The spin of four strongly repelling electrons on a seven-site cluster with 12 bonds

The seven sites have one orbital each, and the 12 bonds are 1–2–3–4–5, 6–7, 1–3, 1–7, 2–4, 2–5, 2–6, 3–5 and 3–6. The Hamiltonian is H = −t Σ hᵢⱼ + U Σ nᵢ↑nᵢ↓, where hᵢⱼ = Σσ (c†ᵢσ cⱼσ + h.c.) hops along a bond. Here t = −1, so energies are in units of |t|.

This finite Hubbard model holds four electrons, and E(S) is its lowest energy with total spin S. Which spin does the ground state have at large U, and from which U on can that be proved?

Each U that suffices for the proof is rounded up, as are bounds marked ≤. Ratios come from the printed numbers.

The one-electron levels are −2.49867, −1 (twice), −0.50416, 0, 1.27906 and 3.72377. The fully polarized state fills the lowest four, for an energy of −5.0028 at any U. Let T be the hopping, P project on states with no doubly occupied site, and Q = 1 − P. At U = ∞ only PTP is left.

S | multiplets in P | in Q | lowest of T | lowest of PTP
0 | 70 | 126 | −6.9973 | −4.97641
1 | 105 | 105 | −6.9973 | −5.40407
2 | 35 | 0 | −5.0028 | −5.00283

The triplet wins at U = ∞, and since that state feels no repulsion, its energy E* ≈ −5.40407 is an upper bound at every U. For another spin, let γ be the height of PTP above E*, and κ the depth of T below E*, so that Q(H − E*)Q ≥ U − κ. With B = QTP, the Schur complement shows that this spin lies above E* once U > κ + ‖B(PTP − E*)⁻¹B†‖, and more crudely once U > κ + ‖B‖²/γ. For S = 0 the crude value is about 1.5932 + 21.771/0.42766. Keeping all of QHQ gives the exact U at which the spin passes E*. Each value is rounded up and verified (0.03 s in all), and covers every larger U. S = 2 has no states in Q, and stays above E*.

S | κ | γ | ‖B‖² | U that suffices: crude | with the resolvent | with all of QHQ
0 | 1.5932 | 0.42766 | 21.771 | 52.6 | 19.4 | 14.6

So the ground state is a triplet for every U ≥ 14.6. The crude test asks for 3.6 times that, and the resolvent for 1.33 times. The triplet's own energy is lower at finite U, and an upper bound found at one U holds for all smaller U. Using it in place of E* extends the proof a step at a time.

from U | E(1) ≤ | first other spin to reach it | proved down to U
14.6 | −5.6783 | 0 | 7.8
7.8 | −5.8657 | 0 | 5.51
5.51 | −5.9997 | 0 | 4.34
4.34 | −6.1009 | 0 | 3.62
3.62 | −6.1805 | 0 | 3.13
3.13 | −6.2446 | 0 | 2.77
2.77 | −6.2980 | 0 | 2.5
2.5 | −6.3421 | 0 | 2.28

Together these prove S = 1 for all U ≥ 2.28, where we stop. Uncertified values of E(S) − E*, for the spins that depend on U, are:

U | S = 0 | S = 1
0.5 | −1.414 | −1.417
1 | −1.258 | −1.266
2 | −0.999 | −1.030
5 | −0.515 | −0.636
10 | −0.154 | −0.379
20 | 0.105 | −0.207
50 | 0.291 | −0.087

Other electron numbers N < 7 go the same way.

N | E* | other S | κ | γ | ‖B‖² | U with the resolvent | with all of QHQ
2 | −4.1848 (S = 0) | 1 | −0.6861 | 0.6861 | 0.00 | 0 | 0
3 | −4.9843 (S = 1/2) | 3/2 | −0.4856 | 0.4856 | 0.00 | 0 | 0
5 | −5.0028 (S = 5/2) | 1/2 | 2.9945 | 0.3515 | 23.24 | 19.4 | 13.9
5 | the same | 3/2 | 2.4987 | 0.0283 | 18.13 | 226 | 222
6 | −3.7238 (S = 3) | 0 | 5.2735 | 0.3799 | 25.97 | 30.4 | 23.7
6 | the same | 1 | 4.7777 | 0.2082 | 22.59 | 44.1 | 38.3
6 | the same | 2 | 3.7777 | 0.0513 | 17.34 | 85.2 | 80.9